Casimir bounds for spins 1 and 2 on a 10-site fragment of the square lattice

Sites 1, 2, 4, 5, 7, 8, 9, 10 have spin s = 2; sites 3, 6 have spin s = 1. H = Σ J Sᵢ·Sⱼ over 12 bonds:
J = 2 on 3–4, 5–6
J = 1 on 1–2, 1–4, 2–5, 4–5, 4–7, 5–8, 7–8, 7–9, 8–10, 9–10
Bound E₀, the lowest of its 3,515,625 energies, by splitting H into solvable pieces.

Bounds are rounded outwards (lower ones down, upper ones up). Gaps, the slack and its shares come from the printed numbers.

If H is a sum of pieces, E₀ is at least the sum of their lowest eigenvalues. S(A) sums the spins on the sites A, so S(A)² = Σ s(s+1) + 2Σ Sᵢ·Sⱼ. Two such spins of sizes a and b, coupled to c (written a ⊗ b → c), have S(A)·S(B) = [c(c+1) − a(a+1) − b(b+1)]/2. Images are under (1 2)(3 6)(4 5)(7 8)(9 10).

Minimizing each bond, E₀ ≥ −10×2×(2 + 1) − 2×2×1×(2 + 1) = −72. That would need S₄·S(1,3,5,7) = −3×6 − 3 = −21, below its minimum −16.

A star is a site with some of its neighbours. A linear program shares the couplings among stars:
  0.5 S₄·S(1,3,5,7) ≥ −0.5×2×(7 + 1) = −8; likewise S₅·S(2,4,6,8)
  0.5 S₇·S(4,8,9) ≥ −0.5×2×(6 + 1) = −7; likewise S₈·S(5,7,10)
  0.5 S₁·S(2,4) ≥ −0.5×2×(4 + 1) = −5; likewise S₂·S(1,5)
  0.5 S₉·S(7,10) ≥ −0.5×2×(4 + 1) = −5; likewise S₁₀·S(8,9)
  1.5 S₃·S₄ ≥ −1.5×1×(2 + 1) = −4.5; likewise S₅·S₆
Pairs in several pieces get their full J: 2×0.5 = 1 on 1–2, 1–4, 4–5, 4–7, 7–8, 7–9, 9–10; 1.5 + 0.5 = 2 on 3–4 (and pairs equivalent by symmetry). So E₀ ≥ −2×8 − 2×7 − 2×5 − 2×5 − 2×4.5 = −59. Bicliques such as S(1,5)·S(2,4) gain nothing.

Any state's mean energy bounds E₀ from above. A collinear state with 2, 4, 6, 8, 9 down satisfies every bond and gives −12×4 = −48. In a coupled state Sᵢ acts as gᵢS(A) (projection theorem), with g = 1 at first. Joining A to B adds the energy K times the product S(A)·S(B), where K = Σ J gᵢgⱼ over the bonds between them:
  Align S(1,3,7,10) to 7: g = 1/7 for s = 1 and 2/7 for s = 2.
  Align S(2,4,6,8) to 7: g = 1/7 for s = 1 and 2/7 for s = 2.
  S(1,3,7,10) with S₉, 7 ⊗ 2 → 5: product (30 − 56 − 6)/2 = −16, K = 2×1×(2/7) = 4/7, energy −64/7; g scales by (56 − 16)/30 = 4/3 and −1/3.
  S(1,3,7,9,10) with S₅, 5 ⊗ 2 → 7: product (56 − 30 − 6)/2 = 10, K = 0, energy 0; g scales by (30 + 10)/56 = 5/7 and 2/7.
  S(1,3,5,7,9,10) with S(2,4,6,8), 7 ⊗ 7 → 0: product (0 − 56 − 56)/2 = −56, K = 5×1×(40/147)×(2/7) + 2×(20/147)×(2/7) + 3×1×(2/7)×(2/7) + 2×(1/7)×(2/7) = 272/343, energy −2176/49.
So E₀ ≤ −64/7 − 2176/49 = −2624/49, with S = 0.

method | certified E₀ | relative gap to −56.060
12 bonds | ≥ −72.000 | 28%
+ 34 stars | ≥ −59.000 | 5.2%
+ 3 bicliques | ≥ −59.000 | 5.2%
+ mixtures of S(A)², S(B)², S(A)·S(B) (0.4 s) | ≥ −59.000 | 5.2%
SDP, ⟨O†O⟩ ≥ 0 for O linear in the spins (25 moments, <0.1 s) | ≥ −73.857 | 32%
SDP, O quadratic (560 moments, 0.3 s) | ≥ −56.194 | 0.24%
collinear | ≤ −48.000 | 14%
coupled | ≤ −53.551 | 4.5%
matrix-product state (80 multiplets kept, S = 0, 0.6 s) | ≤ −56.060 | 0

Uncertified ⟨Sᵢ·Sⱼ⟩, averaged over images, in the matrix-product state (coupled state in brackets): −5.13 (−4.35) on 1–2, −4.40 (−4.46) on 1–4, −2.67 (−2.23) on 3–4, −4.08 (−4.57) on 4–5, −4.15 (−4.46) on 4–7, −4.59 (−4.35) on 7–8, −4.72 (−4.46) on 7–9, −5.02 (−4.57) on 9–10. The last split's slack, −56.06 + 59 = 2.94, divides among its pieces by how far their means in that state (from unrounded correlations) exceed their minima:
piece | mean | minimum | share with images
1.5 S₃·S₄ | −4.01 | −4.5 | 33%
0.5 S₄·S(1,3,5,7) | −7.654 | −8 | 24%
0.5 S₇·S(4,8,9) | −6.734 | −7 | 18%
0.5 S₁·S(2,4) | −4.763 | −5 | 16%
0.5 S₉·S(7,10) | −4.87 | −5 | 9%